Testing a bound from the variance for a sextic single well

(a) A particle on the line has H = −d²/dx² + V with V = x⁶/2 − x⁴/2 − x (ħ²/2m = 1). E₀ is its lowest energy. The state ψ = φ = e^(−x²) has mean energy η and variance σ². Let C = η − σ. Prove or refute the claim E₀ ≥ C.
(b) A particle on the line has H = −d²/dx² + V with V = x⁶/2 − x⁴/2 − 2x (ħ²/2m = 1). Let C = η − σ²/4, which is Temple's formula with the gap above φ in the harmonic problem whose lowest state is φ. The rest is as in (a).

Bounds are rounded outwards (lower ones down, upper ones up), energy variances are rounded up, and in the proof C is rounded towards E₀. Percentages come from the rounded numbers as printed.

(a) For ψ = φ = e^(−x²), (H − 1)ψ = (x⁶/2 − x⁴/2 − 4x² − x + 1)φ. Averaging over the normalized φ², x is Gaussian with mean 0 and variance 1/4, so ⟨x⟩ = 0, ⟨x²⟩ = 1/4, ⟨x³⟩ = 0, ⟨x⁴⟩ = 3/16, ⟨x⁵⟩ = 0, ⟨x⁶⟩ = 15/64, ⟨x⁷⟩ = 0, ⟨x⁸⟩ = 105/256, ⟨x¹⁰⟩ = 945/1024 and ⟨x¹²⟩ = 10395/4096. Then
  (ψ, (H − 1)ψ) = ⟨x⁶/2 − x⁴/2 − 4x² − x + 1⟩ = 15/128 − 3/32 − 1 + 1 = 3/128
  ‖(H − 1)ψ‖² = ⟨x¹²/4 − x¹⁰/2 − 15x⁸/4 − x⁷ + 5x⁶ + x⁵ + 15x⁴ + 8x³ − 7x² − 2x + 1⟩ = 10395/16384 − 945/2048 − 1575/1024 + 75/64 + 45/16 − 7/4 + 1 = 30627/16384
so η = 1 + 3/128 = 131/128 and σ² = 30627/16384 − (3/128)² < 1.87. Exactly, σ² = 15309/8192, so C = 131/128 − √(15309/8192) < −0.34. Some point of the spectrum lies within σ of η, but it need not be the lowest.

For real W(x), integrating ‖ψ′ + Wψ‖² by parts gives H = A†A + U, with A = d/dx + W and U = V + W′ − W². As A†A ≥ 0, E₀ ≥ inf U, and a number lies under U if the difference can be written with no negative term. With W = ax³, U = (1/2 − a²)x⁶ − x⁴/2 + 3ax² − x, and inf U is largest near a = 0.680. For W = x³/2,
  W′ = 3x²/2 and W² = x⁶/4
  U = x⁶/4 − x⁴/2 + 3x²/2 − x
  U + 1/5 = x⁶/4 − x⁴/2 + 3x²/2 − x + 1/5 = (5/4)(x − 2/5)² + (1/4)x²(x + 1)²(x − 1)² ≥ 0
so E₀ ≥ −1/5 = −0.2. That exceeds C, so the claim is true here.

Upper bound. The mean energy of any trial state is at least E₀. Take ψ = φ = e^(−3(x − 1/3)²/4), so that ψ′/φ = 1/2 − 3x/2. Averaging over the normalized φ², x is Gaussian with mean 1/3 and variance 1/3, so ⟨x⟩ = 1/3, ⟨x²⟩ = 4/9, ⟨x⁴⟩ = 46/81 and ⟨x⁶⟩ = 856/729. Then
  kinetic = ⟨9x²/4 − 3x/2 + 1/4⟩ = 1 − 1/2 + 1/4 = 3/4
  potential = ⟨x⁶/2 − x⁴/2 − x⟩ = 428/729 − 23/81 − 1/3 = −22/729
and E₀ ≤ 3/4 − 22/729 = 2099/2916 < 0.72.

So −0.20 ≤ E₀ ≤ 0.72, a gap of 58% of the zero-point energy (1.58). Numerically (uncertified) E₀ ≈ 0.581. On the same scale the lower bound misses it by 49%, and the upper by 8.8%. C ≈ −0.344 lies below the numerical E₀ by 59% of that scale. The next level is near 3.06, against η ≈ 1.02.

(b) For ψ = φ = e^(−x²), (H − 1)ψ = (x⁶/2 − x⁴/2 − 4x² − 2x + 1)φ. Averaging over the normalized φ², x is Gaussian with mean 0 and variance 1/4, so ⟨x⟩ = 0, ⟨x²⟩ = 1/4, ⟨x³⟩ = 0, ⟨x⁴⟩ = 3/16, ⟨x⁵⟩ = 0, ⟨x⁶⟩ = 15/64, ⟨x⁷⟩ = 0, ⟨x⁸⟩ = 105/256, ⟨x¹⁰⟩ = 945/1024 and ⟨x¹²⟩ = 10395/4096. Then
  (ψ, (H − 1)ψ) = ⟨x⁶/2 − x⁴/2 − 4x² − 2x + 1⟩ = 15/128 − 3/32 − 1 + 1 = 3/128
  ‖(H − 1)ψ‖² = ⟨x¹²/4 − x¹⁰/2 − 15x⁸/4 − 2x⁷ + 5x⁶ + 2x⁵ + 15x⁴ + 16x³ − 4x² − 4x + 1⟩ = 10395/16384 − 945/2048 − 1575/1024 + 75/64 + 45/16 − 1 + 1 = 42915/16384
so η = 1 + 3/128 = 131/128 and σ² = 42915/16384 − (3/128)² < 2.62. Exactly, σ² = 21453/8192, so C = 131/128 − (21453/8192)/4 = 12083/32768 > 0.368. Temple's inequality would need a proof that the rest of the spectrum lies above 131/128 + 4 = 643/128.

Take ψ = φ = e^(−(x − 1/2)²), so that ψ′/φ = 1 − 2x. Averaging over the normalized φ², x is Gaussian with mean 1/2 and variance 1/4, so ⟨x⟩ = 1/2, ⟨x²⟩ = 1/2, ⟨x⁴⟩ = 5/8 and ⟨x⁶⟩ = 19/16. Then
  kinetic = ⟨4x² − 4x + 1⟩ = 2 − 2 + 1 = 1
  potential = ⟨x⁶/2 − x⁴/2 − 2x⟩ = 19/32 − 5/16 − 1 = −23/32
and E₀ ≤ 1 − 23/32 = 9/32 < 0.282. That is less than C, so the claim is false.

A valid lower bound. With W = kx³ + bx + a, U = (1/2 − k²)x⁶ − (2bk + 1/2)x⁴ − 2akx³ + (3k − b²)x² − (2ab + 2)x + b − a², and inf U is largest near a = −0.569, b = 0.554 and k = 0.518. For W = x³/2 + 17x/30 − 3/5,
  W′ = 3x²/2 + 17/30 and W² = x⁶/4 + 17x⁴/30 − 3x³/5 + 289x²/900 − 17x/25 + 9/25
  U = x⁶/4 − 16x⁴/15 + 3x³/5 + 1061x²/900 − 33x/25 + 31/150
  U + 9/50 = (x − 2/3)²[(1/4)(x² + 2x/3 − 17/10)² + (1/180)(x + 11/3)² + 2317/644400] + (1/358)(x − 448/135)² ≥ 0
so E₀ ≥ −9/50 = −0.18.

So −0.180 ≤ E₀ ≤ 0.282, a gap of 22% of the zero-point energy (2.14). Numerically (uncertified) E₀ ≈ 0.0965. On the same scale the lower bound misses it by 13%, and the upper by 8.7%. C ≈ 0.3687 lies above the numerical E₀ by 13% of that scale. The next level is near 3.10, against η ≈ 1.02.